Uncertainty principles compared for a three-term power-law potential in three dimensions

(a) A particle in three dimensions has H = −∇² + V with V = r²/4 + 4r + 10/r² (ħ²/2m = 1). E₀ is its lowest energy with angular momentum ℓ = 1. Find which inequalities for the kinetic energy T bound E₀, and how well.
(b) As in (a), with V = r²/4 + 4r + 14/r² and ℓ = 2.
(c) As in (a), with V = r²/4 + 4r + 18/r² and ℓ = 3.

Bounds are rounded outwards (lower ones down, upper ones up). Gaps and percentages come from the rounded numbers as printed.

(a) Writing ψ = rYf(r), with Y a spherical harmonic, makes f a radial function in 5 dimensions, with ∇²f = f″ + 4f′/r and weight r⁴.

The radial field r^q has divergence (q + 4)r^(q − 1), so Cauchy–Schwarz gives 4T⟨r^(2q)⟩ ≥ (q + 4)²⟨r^(q − 1)⟩². The power means ⟨r^k⟩^(1/k) grow with k.

Hardy, q = −1. T ≥ (9/4)⟨1/r²⟩, so H ≥ U = r²/4 + 4r + 49/(4r²), and
  r²(U − 176/15) = r⁴/4 + 4r³ − 176r²/15 + 49/4 = (r − 5/3)²(r²/4 + 29r/6 + 1661/3060) + (961/306)(r − 172/93)² ≥ 0
gives E₀ ≥ 176/15 > 11.733.

Coulomb, q = 0. With s = 1/⟨1/r⟩, T ≥ 4/s², while ⟨r²⟩ ≥ s², ⟨r⟩ ≥ s and ⟨1/r²⟩ ≥ 1/s². So ⟨H⟩ ≥ F = s²/4 + 4s + 14/s², and
  s²(F − 308/25) = s⁴/4 + 4s³ − 308s²/25 + 14 = (s − 9/5)²(s²/4 + 49s/10 + 351/100) + (s − 81/50)² + 2/625 ≥ 0
gives E₀ ≥ 308/25 = 12.32.

Intermediate, q = 1/2. With s = ⟨r⟩, ⟨1/√r⟩² ≥ 1/s and T ≥ 81/(16s²), while ⟨r²⟩ ≥ s², ⟨r⟩ = s and ⟨1/r²⟩ ≥ 1/s². So ⟨H⟩ ≥ F = s²/4 + 4s + 241/(16s²), and
  s²(F − 101/8) = s⁴/4 + 4s³ − 101s²/8 + 241/16 = (s − 11/6)²(s²/4 + 59s/12 + 71/16) + (1/8)(s − 55/54)² + 835/46656 ≥ 0
gives E₀ ≥ 101/8 = 12.625.

Heisenberg, q = 1. With s = √⟨r²⟩, T ≥ 25/(4s²). But ⟨r⟩ ≤ s points the wrong way for 4r, so the minimum of s²/4 + 4s + 65/(4s²), about 13.00, is not shown to be a bound.

Upper bound. The mean energy of any trial state is at least E₀. The state f = r² e^(−a²r²/2) has ⟨rⁿ⁺²⟩/⟨rⁿ⟩ = (n + 9)/(2a²) and ⟨r⟩ = 128/(35√π·a), and kinetic energy 23a²/14. So ⟨H⟩ = 23a²/14 + 9/(8a²) + 512/(35√π·a) + 20a²/7, which has a minimum near a = 1.05, and a = 17/16 gives E₀ ≤ 6647/3584 + 288/289 + 8192/(595√π) + 1445/448 < 13.845.

So 12.625 ≤ E₀ ≤ 13.845, a gap of 42% of the height above the bottom of the well (2.89). Numerically (uncertified) E₀ ≈ 13.8312. On the same scale the lower bounds 11.733, 12.320 and 12.625 miss it by 73%, 52% and 42%, and the upper by 0.48%.

(b) Writing ψ = r²Yf(r), with Y a spherical harmonic, makes f a radial function in 7 dimensions, with ∇²f = f″ + 6f′/r and weight r⁶.

The radial field r^q has divergence (q + 6)r^(q − 1), so Cauchy–Schwarz gives 4T⟨r^(2q)⟩ ≥ (q + 6)²⟨r^(q − 1)⟩².

Hardy, q = −1. T ≥ (25/4)⟨1/r²⟩, so H ≥ U = r²/4 + 4r + 81/(4r²), and
  r²(U − 703/50) = r⁴/4 + 4r³ − 703r²/50 + 81/4 = (r − 2)²(r²/4 + 5r + 7/2) + (36/25)(r − 25/12)² ≥ 0
gives E₀ ≥ 703/50 = 14.06.

Coulomb, q = 0. With s = 1/⟨1/r⟩, T ≥ 9/s², while ⟨r²⟩ ≥ s², ⟨r⟩ ≥ s and ⟨1/r²⟩ ≥ 1/s². So ⟨H⟩ ≥ F = s²/4 + 4s + 23/s², and
  s²(F − 44/3) = s⁴/4 + 4s³ − 44s²/3 + 23 = s(s − 17/8)²(s/4 + 81/16) + (4393/768)(s − 2)² + 61s/3072 + 23/192 ≥ 0
gives E₀ ≥ 44/3 > 14.666.

Intermediate, q = 1/2. With s = ⟨r⟩, ⟨1/√r⟩² ≥ 1/s and T ≥ 169/(16s²), while ⟨r²⟩ ≥ s², ⟨r⟩ = s and ⟨1/r²⟩ ≥ 1/s². So ⟨H⟩ ≥ F = s²/4 + 4s + 393/(16s²), and
  s²(F − 241/16) = s⁴/4 + 4s³ − 241s²/16 + 393/16 = (s − 17/8)²(s²/4 + 81s/16 + 1107/256) + (s − 2295/1024)² + 13551/1048576 ≥ 0
gives E₀ ≥ 241/16 > 15.062.

Heisenberg, q = 1. With s = √⟨r²⟩, T ≥ 49/(4s²). But ⟨r⟩ ≤ s points the wrong way for 4r, so the minimum of s²/4 + 4s + 105/(4s²), about 15.43, is not shown to be a bound.

Upper bound. The state f = r² e^(−a²r²/2) has ⟨rⁿ⁺²⟩/⟨rⁿ⟩ = (n + 11)/(2a²) and ⟨r⟩ = 256/(63√π·a), and kinetic energy 43a²/18. So ⟨H⟩ = 43a²/18 + 11/(8a²) + 1024/(63√π·a) + 28a²/9, which has a minimum near a = 1.03, and a = 26/25 gives E₀ ≤ 14534/5625 + 6875/5408 + 12800/(819√π) + 18928/5625 < 16.038.

So 15.062 ≤ E₀ ≤ 16.038, a gap of 26% of the height above the bottom of the well (3.69). Numerically (uncertified) E₀ ≈ 16.0239. On the same scale the lower bounds 14.060, 14.666 and 15.062 miss it by 53%, 37% and 26%, and the upper by 0.38%.

(c) Writing ψ = r³Yf(r), with Y a spherical harmonic, makes f a radial function in 9 dimensions, with ∇²f = f″ + 8f′/r and weight r⁸.

The radial field r^q has divergence (q + 8)r^(q − 1), so Cauchy–Schwarz gives 4T⟨r^(2q)⟩ ≥ (q + 8)²⟨r^(q − 1)⟩².

Hardy, q = −1. T ≥ (49/4)⟨1/r²⟩, so H ≥ U = r²/4 + 4r + 121/(4r²), and
  r²(U − 259/16) = r⁴/4 + 4r³ − 259r²/16 + 121/4 = r(r − 7/3)²(r/4 + 31/6) + (105/16)(r − 868/405)² + 4643/43740 ≥ 0
gives E₀ ≥ 259/16 > 16.187.

Coulomb, q = 0. With s = 1/⟨1/r⟩, T ≥ 16/s², while ⟨r²⟩ ≥ s², ⟨r⟩ ≥ s and ⟨1/r²⟩ ≥ 1/s². So ⟨H⟩ ≥ F = s²/4 + 4s + 34/s², and
  s²(F − 203/12) = s⁴/4 + 4s³ − 203s²/12 + 34 = s(s − 7/3)²(s/4 + 31/6) + (35/6)(s − 217/90)² + 857/9720 ≥ 0
gives E₀ ≥ 203/12 > 16.916.

Intermediate, q = 1/2. With s = ⟨r⟩, ⟨1/√r⟩² ≥ 1/s and T ≥ 289/(16s²), while ⟨r²⟩ ≥ s², ⟨r⟩ = s and ⟨1/r²⟩ ≥ 1/s². So ⟨H⟩ ≥ F = s²/4 + 4s + 577/(16s²), and
  s²(F − 432/25) = s⁴/4 + 4s³ − 432s²/25 + 577/16 = (s − 12/5)²(s²/4 + 26s/5 + 156/25) + 1201/10000 ≥ 0
gives E₀ ≥ 432/25 = 17.28.

Heisenberg, q = 1. With s = √⟨r²⟩, T ≥ 81/(4s²). But ⟨r⟩ ≤ s points the wrong way for 4r, so the minimum of s²/4 + 4s + 153/(4s²), about 17.67, is not shown to be a bound.

Upper bound. The state f = r² e^(−a²r²/2) has ⟨rⁿ⁺²⟩/⟨rⁿ⟩ = (n + 13)/(2a²) and ⟨r⟩ = 1024/(231√π·a), and kinetic energy 71a²/22. So ⟨H⟩ = 71a²/22 + 13/(8a²) + 4096/(231√π·a) + 36a²/11, which has a minimum near a = 1.01, and a = 1 gives E₀ ≤ 71/22 + 13/8 + 4096/(231√π) + 36/11 < 18.129.

So 17.280 ≤ E₀ ≤ 18.129, a gap of 18% of the height above the bottom of the well (4.64). Numerically (uncertified) E₀ ≈ 18.1190. On the same scale the lower bounds 16.187, 16.916 and 17.280 miss it by 42%, 26% and 18%, and the upper by 0.22%.